Moment hierarchy for the spin-1/2 XXZ model on a bond-depleted simple cubic lattice, J = (1, 0.5), Δ = 0.5

Spins 1/2 with Pauli matrices X, Y, Z sit on an infinite simple cubic lattice with 1/4 of its bonds removed. Its 3D cell has four sites (A1, A2, B1, B2), and B1(−1,1,0) is B1 shifted by (−1,1,0) cells. Each cell's nine bonds form two symmetry classes:
class 1, J₁ = 1: A1–B1, A1–B1(−1,1,0), A1–B2, A1–B2(0,−1,−1), A2–B1, A2–B1(0,1,1), A2–B2, A2–B2(1,−1,0) (making sheets)
class 2, J₂ = 0.5: A1–A2(−1,0,0) (making dimers)
H = Σ J (XᵢXⱼ + YᵢYⱼ + Δ ZᵢZⱼ) counts each bond once, with Δ = 0.5. Bound the ground-state energy per site, e.

Bounds and proved ranges are rounded outwards (lower ends down, upper ends up). Gaps and percentages come from the printed numbers.

Let t₁, t₂ be the means of ⟨XX + YY⟩ over each class and z₁, z₂ those of ⟨ZZ⟩ over each class. Then e = 2t₁ + 0.125 t₂ + z₁ + 0.0625 z₂. Averaged over spin rotations about z, a bond has ⟨XX⟩ = ⟨YY⟩ = t/2. Squares give a first bound. Products are symmetrized, so that anticommuting strings cancel, and a string outside H is bounded by ±1.
Call A1 site 0 and B1, B2, B1(−1,1,0), B2(0,−1,−1), A2(−1,0,0) sites 1 to 5, with T₁ = X₀X₁+X₀X₂+X₀X₃+X₀X₄+Y₀Y₁+Y₀Y₂+Y₀Y₃+Y₀Y₄, T₂ = X₀X₅+Y₀Y₅, T₃ = Z₀Z₁+Z₀Z₂+Z₀Z₃+Z₀Z₄ and T₄ = Z₀Z₅. For V = 7.1 + T₁ + 0.1 T₂ + 0.6 T₃ + 0.2 T₄,
  0 ≤ V² = 50.41 + 14.2 T₁ + 1.42 T₂ + 8.52 T₃ + 2.84 T₄ + T₁² + 0.2 T₁T₂ + 1.2 T₁T₃ + 0.4 T₁T₄ + 0.01 T₂² + 0.12 T₂T₃ + 0.04 T₂T₄ + 0.36 T₃² + 0.24 T₃T₄ + 0.04 T₄².
On average T₁ = 4t₁, T₂ = t₂, T₃ = 4z₁, T₄ = z₂, T₁² ≤ 32 − 8z₁, T₁T₂ ≤ 8, T₁T₃ = −4t₁, T₁T₄ = 0, T₂² = 2 − 2z₂, T₂T₃ = 0, T₂T₄ = −t₂, T₃² ≤ 16, T₃T₄ ≤ 4 and T₄² = 1, so 52t₁ + 1.38 t₂ + 26.08 z₁ + 2.82 z₂ ≥ −90.79.
Multiplying by 0.03834 gives e ≥ −3.48089 + R, with the remainder R = 0.00632 t₁ + 0.0721 t₂ + 0.0001 z₁ − 0.04562 z₂ (rounded away from zero). Since t₁ ≥ −2, t₂ ≥ −2, z₁ ≥ −1 and z₂ ≤ 1, R ≥ −0.20256. So e ≥ −3.6835.

Any state bounds e from above. These repeat a unit along the given cell vectors, perhaps with commuting or disjoint gates on top, so that interval arithmetic can evaluate them on the infinite lattice.
optimized unit | repeated by | e ≤
eight unentangled spins | (1,0,−1) (1,−1,0) (0,1,1) | −2.125 + 10⁻⁶
eight spins with 18 commuting gates exp(−iθSᶻSᶻ), one a bond, in local axes | (1,0,−1) (1,−1,0) (0,1,1) | −2.4474
two 12-site clusters | (1,0,1) (1,−1,−2) (0,2,0) | −2.3579
one 16-site cluster joined by four 4-site gates | (2,−2,0) (1,0,−1) (0,1,1) | −2.4741

The matrix ⟨P†Q⟩ over any list of operators is positive semidefinite in every state. A ground state averaged over symmetries keeps its energy, so entries can be equated under translations and 16 point operations, and many vanish or coincide by spin symmetries and time reversal. Optimizing over the remaining entries, or moments, is a semidefinite program, whose dual certificate is verified in interval arithmetic. Lists are centred on A1 and B1, with 1 included, and reach is the sum of an operator's sites' distances from the centre, in bonds. For example, with A1, B1, A2(−1,0,0), B2 as sites 0 to 3, the matrix's real part includes
P \ Q | X₀ | X₁ | X₂ | iZ₀Y₂ | iZ₀Y₃
X₀ | 1 | (1/2)t₁ | (1/2)t₂ | (1/2)t₂ | (1/2)t₁
X₁ | (1/2)t₁ | 1 | ⟨X₁X₂⟩ | 0 | 0
X₂ | (1/2)t₂ | ⟨X₁X₂⟩ | 1 | −z₂ | 0
iZ₀Y₂ | (1/2)t₂ | 0 | −z₂ | 1 | ⟨X₁X₂⟩
iZ₀Y₃ | (1/2)t₁ | 0 | 0 | ⟨X₁X₂⟩ | 1

rung | operators added (how many at each centre) | moments | e ≥ | relative gap to −2.4741 | uncertified t₁, t₂, z₁, z₂ | seconds
1 | X, Y, Z to reach 1 (18+15); H's own bond strings to reach 1 (15+12) | 14 | −2.8970 | 17% | −1.20, −0.87, −0.38, −0.16 | <0.1
2 | X, Y, Z to reach 3 (126+129); H's own bond strings to reach 3 (63+60) | 275 | −2.8970 | 17% | −1.20, −0.87, −0.38, −0.16 | 0.2
3 | other Pauli strings on bonds to reach 1 (30+24) | 275 | −2.6513 | 7.2% | −1.13, −0.88, −0.27, −0.11 | 0.2
4 | products of spins two steps apart to reach 2 (198+162) | 792 | −2.5898 | 4.7% | −1.11, −0.84, −0.25, −0.08 | 0.7
5 | three-spin products to reach 2 (270+162) | 1227 | −2.5876 | 4.6% | −1.11, −0.85, −0.25, −0.08 | 2
6 | other Pauli strings on bonds to reach 5 (366+336); three-spin products to reach 4 (810+702) | 4344 | −2.5446 | 2.8% | −1.10, −0.85, −0.24, −0.08 | 36
Three-spin products live on connected triples.

Starting from rung 5's −2.5876, each group of operators is either dropped or extended by one shell, and the extensions' gains were used to choose rung 6:
operators | e ≥ if dropped | next reach (how many) | moments | e ≥ if extended
X, Y, Z | −2.6177 | 4 (258+249) | 2378 | −2.5666
H's own bond strings | −2.5886 | 5 (183+168) | 2177 | −2.5842
other Pauli strings on bonds | −2.6005 | 3 (126+120) | 1436 | −2.5681
products of spins two steps apart | −2.6438 | not run | – | –
three-spin products | −2.5898 | 3 (702+594) | 2128 | −2.5697
Dropping products of spins two steps apart costs most, 0.0562 or 50% of that rung's gap. Of the extensions that were run, that of X, Y, Z gains most, 0.021 or 19% of that rung's gap. Adding other Pauli strings on bonds gained 0.2457 at first, but only 0.0129 of that is lost by dropping them now.

Rung 6 raises the −3.6835 worked out above to −2.5446, with a separate certificate that isn't printed. So −2.5446 ≤ e ≤ −2.4741, which is 0.3491 to 0.4196 below the unentangled state's −2.125. Quantum Monte Carlo on 864 sites at temperature 1/10 gives an uncertified −2.4927 ± 0.0009, 74% of the way from the lower bound to the upper. Minimizing and maximizing a mean under rung 5 and e ≤ −2.4741 bounds it too.
symmetry-averaged mean | rung 6, uncertified | best trial state | proved range
t₁ | −1.097 | −1.075 | −1.133 to −0.976
t₂ | −0.848 | −0.835 | −1.253 to 0.231
z₁ | −0.240 | −0.216 | not run
z₂ | −0.084 | −0.040 | −0.406 to 0.269
XX on A1–A2 (2 steps) | 0.431 | not run | 0.265 to 0.521
XX on A1–B1(−1,0,0) (2 steps) | 0.389 | not run | −0.149 to 0.510
XX on A1–A1(1,0,0) (3 steps) | −0.391 | not run | −0.533 to 0.211
XX on A1–A2(0,−1,0) (3 steps) | −0.394 | not run | not run
XX on A1–B1(0,1,0) (4 steps) | 0.399 | not run | not run

At other values of Δ, rung 5 and a state with commuting gates, its repeating unit and angles chosen afresh for each row, give these bounds, beside the rung's uncertified means:
Δ | e ≥ | e ≤ | relative gap | t₁ | t₂ | z₁ | z₂ | XX on A1–A2
−0.1 | −2.3280 | −2.2481 | 3.6% | −1.12 | −0.97 | −0.17 | −0.06 | 0.49
0.1 | −2.4037 | −2.3057 | 4.3% | −1.12 | −0.94 | −0.20 | −0.07 | 0.47
0.3 | −2.4900 | −2.3725 | 5.0% | −1.12 | −0.90 | −0.22 | −0.08 | 0.45
0.7 | −2.6986 | −2.5294 | 6.7% | −1.09 | −0.79 | −0.29 | −0.10 | 0.40
0.9 | −2.8293 | −2.6176 | 8.1% | −1.04 | −0.68 | −0.36 | −0.14 | 0.35
1.3 | −3.3258 | −3.2014 | 3.9% | −0.60 | −0.25 | −0.77 | −0.67 | 0.11